Two-sided bounds on the π ionization energies of succinimide

Succinimide, C₄H₅NO₂, has the SMILES O=C1CCC(=O)N1, whose order numbers its heavy atoms. Its heavy atoms are held planar, with these (x, y, z) in Å and their images under x → −x and y → −y: O1 (0, −2.30, 1.07), C2 (0, −1.18, 0.61), C3 (0, −0.77, −0.86), N7 (0, 0, 1.36), H on C3 (0.88, −1.21, −1.35). The other hydrogens lie on the outer bisectors, with N–H = 1.01 Å. π means odd in x. Ĥ is the Coulomb Hamiltonian of 8 of its 10 valence π electrons (44 electrons in all are frozen) in 8 orbitals: π₂² π₃² π₄² π₅² of Hartree–Fock (RHF) in cc-pVDZ, and the 4 virtual π combinations closest to the STO-3G space. Its rounded integrals define a finite-basis problem, not the continuum one. Energies are in eV, with totals counted from E(RHF) = −358.630 Eh. The Fock levels are π₂ −15.84, π₃ −15.84, π₄ −13.59 (27% on H), π₅ −11.69 (47% on N7), π₆ 5.70 (32% each on C2 and C5), π₇ 7.79 (27% each on C2 and C5), π₈ 14.54 (51% on H) and π₉ 19.19 (45% on H). Percentages are uncertified weights of orbitals on atoms (all H together) and, below, of vectors in excitations i → a of the RHF determinant (only the largest are listed).

ψ is the lowest of 900 ¹A₁ states (in C₂v). Bound the vertical ionization energies I₁ ≤ I₂ ≤ …, counted within each symmetry, to ²B₁ and ²A₂ states of C₄H₅NO₂⁺ in the same orbitals, with trial spaces of up to n + 1 holes and n particles (1h, 2h1p, …) and sharp floors under higher levels. Bounds are rounded outwards. Widths are taken from the printed bounds; other table entries, intermediate steps and diagnostics use unrounded values.

As exceptions, the intervals for I + ε and comparisons between bounds come from the printed numbers. In the tables, the Ritz value θ₁ is an upper bound, and so is rounded up.

A converged Temple bound fixes ψ's energy at −1.2441. Counted from there, Ritz values θ_j are upper bounds on I_j. Let W be the Gram matrix of their residuals, with W₁₁ = σ₁². Let β_m be level m + 1, rounded down after an untimed diagonalization and proved by a Cholesky factorization, so that I_(m+1) ≥ β_m. If θ_m < β_m, the eigenvalues of the m×m matrix θ_j δ_jk − W_jk/√((β_m − θ_j)(β_m − θ_k)) are lower bounds on I₁ to I_m (Lehmann; Temple for m = 1).

²B₁ has 1176 states, beginning with 89% π₅ hole, 79% π₂ hole, 23% π₄ π₅ → π₆ and 48% π₄ π₅ → π₆, and β₁ = 14.63, β₂ = 20.19 and β₃ = 21.30. The bare π₅ hole has θ = 11.695 + 1.244, and 39% of its variance is from 2h1p terms; its largest part is 12% π₂ π₅ → π₇. At 2h1p, θ₁ = 11.856, θ₂ = 15.956, W₁₁ = 32.63, W₂₂ = 34.99 and |W₁₂| = 4.277. Temple gives I₁ ≥ 11.856 − 32.63/(14.63 − 11.856) ≈ 0.09. For m = 2 the diagonal is 11.856 − 32.63/8.334 = 7.94 and 15.956 − 34.99/4.234 = 7.69, and the coupling 4.277/√(8.334×4.234) = 0.720, so I₁ ≥ 7.08 and I₂ ≥ 8.54.
space | size | ms | θ₁ | σ₁ | I₁ ≥ (m = 1) | I₁ ≥ (m = 2) | I₁ ≥ (m = 3) | I₂ without β₁
1h | 2 | 2 | 12.94 | 6.81 | −14.46 | 3.64 | – | [6.82, 17.09]
2h1p | 34 | 2 | 11.86 | 5.71 | 0.09 | 7.08 | – | [8.54, 15.96]
3h2p | 206 | 4 | 10.85 | 2.06 | 9.72 | 10.38 | 2.19 | [13.70, 14.80]
4h3p | 588 | 22 | 10.78 | 1.13 | 10.43 | 10.63 | 10.64 | [14.39, 14.68]
5h4p | 970 | 100 | 10.7514 | 0.205 | 10.7405 | 10.7468 | 10.7473 | [14.627, 14.640]
6h5p | 1142 | 140 | 10.7510 | 0.0794 | 10.7492 | 10.7502 | 10.7503 | [14.6367, 14.6388]
At 1h, m = 2 is 2.9 times as tight as Temple. At 3h2p, m = 3 is 7.7 times looser than Temple.

²A₂ has 1176 states, beginning with 83% π₄ hole, 83% π₃ hole, 26% π₅² → π₆ and 22% π₄ π₅ → π₇, and β₁ = 15.26, β₂ = 19.13 and β₃ = 21.57. The bare π₄ hole has θ = 13.589 + 1.244, and 28% of its variance is from 2h1p terms; its largest part is 8.0% π₄ π₅² → π₇². At 3h2p, Temple gives I₁ ≥ 12.937 − 2.072²/(15.26 − 12.937) ≈ 11.08.
space | size | ms | θ₁ | σ₁ | I₁ ≥ (m = 1) | I₁ ≥ (m = 2) | I₁ ≥ (m = 3) | I₂ without β₁
1h | 2 | 2 | 14.84 | 6.08 | −71.78 | 0.08 | – | [6.26, 17.09]
2h1p | 34 | 8 | 13.86 | 5.39 | −6.80 | 4.39 | −3.42 | [9.79, 16.46]
3h2p | 206 | 7 | 12.94 | 2.07 | 11.08 | 12.18 | 11.92 | [14.50, 15.36]
4h3p | 588 | 23 | 12.85 | 0.978 | 12.45 | 12.69 | 12.73 | [15.08, 15.30]
5h4p | 970 | 110 | 12.8325 | 0.216 | 12.8132 | 12.8250 | 12.8270 | [15.2638, 15.2690]
6h5p | 1142 | 150 | 12.8320 | 0.0512 | 12.8308 | 12.8314 | 12.8316 | [15.2680, 15.2687]
At 1h, m = 2 is 5.9 times as tight as Temple.

The best bounds, including those from β, compare with Koopmans' theorem (ε is the Fock level, as rounded) as follows, for the distinct tabulated levels enclosed to within 2 eV:
state | largest part | I | width/I | Koopmans' −ε | I + ε
1 ²B₁ | 89% π₅ hole | [10.7503, 10.7510] | 0.0065% | 11.69 | [−0.9397, −0.9390]
1 ²A₂ | 83% π₄ hole | [12.8316, 12.8320] | 0.0031% | 13.59 | [−0.7584, −0.7580]
2 ²B₁ | 79% π₂ hole | [14.6367, 14.6388] | 0.014% | 15.84 | [−1.2033, −1.2012]
2 ²A₂ | 83% π₃ hole | [15.2680, 15.2687] | 0.0046% | 15.84 | [−0.5720, −0.5713]